Zero-point energy of ⁷⁵As¹H⁻ from local energies

The ²Π state of ⁷⁵As¹H⁻, not rotating and with electron spin ignored, is modelled in cm⁻¹ on the whole line by

H = −43.4 d²/dx² + V, V = 23430y² − 300y³ + 1500y⁴, y = 1 − e⁻ˣ < 1.

Here x = 1.6(r − 1.553) for a bond length r in Å, and the reduced mass 0.99445 u gives the kinetic coefficient K = 43.4. V was fitted to CCSD(T)/def2-TZVPPD energies from 1.26 to 2.16 Å (rms error 10 cm⁻¹ about its unrounded minimum) and made to keep a single well outside that range; the rounded numbers define H.

Enclose the lowest eigenvalue E₀, and test the spectroscopic formulas for ⁷⁵As¹H⁻ against it. All claims are about this model, not about experiment.

Bounds, including any figure marked "at least", are rounded outwards (lower ones down, upper ones up). Slacks and percentages come from the printed numbers.

Expanding, V = 23430(x² − 1.013x³ + 0.6666x⁴ + …). Perturbation theory then gives levels Y₀₀ + ωₑ(v + ½) − ωₑxₑ(v + ½)², with ωₑ = 2√(43.4·23430) = 2016.7915, ωₑxₑ = 40.0792 and Dunham's constant Y₀₀ = 1.1098.

A Morse curve D(y − η)² has levels (2v + 1)√(KD)(1 − η) − K(v + ½)². With D = 23470 and η = 0.00012, V minus that curve is about −0.000338 + 5.633y − 40y² − 300y³ + 1500y⁴, which is at least −0.6 (lowest at y = −0.095). So

E₀ ≥ √(43.4·23470)·0.99988 − 43.4/4 − 0.6 ≥ 997.6.

For A = d/dx + W(y), H = K A†A + U with U = V − KW² + K(1 − y)dW/dy, so E₀ ≥ min U. A linear W repeats the Morse comparison. A term wy² in W would cancel the −300y³ at w ≈ −0.149, and keeps U bounded below for |w| < √(1500/43.4) = 5.88. Take

W = −0.50636 + 23.27y − 0.15y²,
U ≈ 998.79 − 0.1738y − 64.36y² + 2.975y³ + 1499y⁴.

U has minima 998.12 at y = −0.147 and 998.08 at y = 0.146, so E₀ ≥ 998.0. That removes 22% of the Morse bound's slack. It is still 1.4 under the best upper bound below, 999.443977. In an uncertified grid solution the discarded K⟨A†A⟩ accounts for 0.0053 cm⁻¹, and the rest is the mean of U above the bound.

From above, take φ = exp(−22.79x − 23.3e⁻ˣ). Integrating by parts, 46.6⟨yⁿ⁺¹⟩ = (1.02 − n)⟨yⁿ⟩ + n⟨yⁿ⁻¹⟩, so ⟨y⟩ = 0.02189, ⟨y²⟩ = 0.021468622, ⟨y³⟩ = 0.00048793 and ⟨y⁴⟩ = 0.00136137. The kinetic energy is 43.4·22.79/2, and

E₀ ≤ ⟨H⟩ ≈ 494.54300 + 503.00980 − 0.14638 + 2.04205, at most 999.4485.

The local energy Hφ/φ ≈ 999.93 + 20.22y − 131.4y² − 300y³ + 1500y⁴ has variance σ² = 37.660. Also V ≥ 23600(y − 0.0004)² − 6, which puts E₁ above 2931. Temple's inequality, E₀ ≥ ⟨H⟩ − σ²/(E₁ − ⟨H⟩), then lowers ⟨H⟩ by 37.660/(2931 − 999.4485) ≈ 0.01950, to E₀ ≥ 999.4289.

Now multiply φ by a polynomial F(y). Any positive ψ gives Barta's bound E₀ ≥ min Hψ/ψ, which is the factorization with W = −ψ′/ψ; a linear program chooses F for it. Temple's bound uses the F of lowest energy (Ritz's). Each slack is the distance below 999.443977, relative to the anharmonic shift |E₀ − ωₑ/2| = 8.95.

degree ≤ | Barta | slack | Temple | slack | Ritz (upper) | time
0 | 995.3 | 46% | 999.4289 | 0.17% | 999.4485 | 200 ms
2 | 997.5 | 22% | 999.433 | 0.12% | 999.4468 | 400 ms
4 | 998.3 | 13% | 999.44367 | 0.0034% | 999.444045 | 500 ms
6 | 999.387 | 0.64% | 999.443971 | 6.7×10⁻⁵% | 999.443978 | 600 ms
8 | 999.4391 | 0.054% | 999.443976 | 1.1×10⁻⁵% | 999.443977 | 1.1 s

Barta's certificate for degree ≤ 4 is F = 1 − 0.0028y + 0.012y² + 0.069y³ + 0.013y⁴. Its local energy dips to 998.36 at y = −0.159 and 998.36 at y = 0.133, while φ has an rms width of 0.14 in y. Sturm's theorem shows that neither F nor (H − 998.3)(Fφ)/φ has a root with y ≤ 1.

Barta's bound passes Temple's for φ alone at degree 8. For ⁷⁵As¹H⁻ the best enclosure is 999.443976 ≤ E₀ ≤ 999.443977 cm⁻¹. Hence ωₑ/2 = 1008.40 is too high by at least 8.9, ωₑ/2 − ωₑxₑ/4 = 998.38 is too low by at least 1.0 and ωₑ/2 − ωₑxₑ/4 + Y₀₀ = 999.4858 is too high by at least 0.041.

Gaps and ratios use the printed bounds unless stated. Intermediate decimals and uncertified values are each rounded from full precision. The final lower bound is the table's at degree 8, and the worked certificates are lower rungs.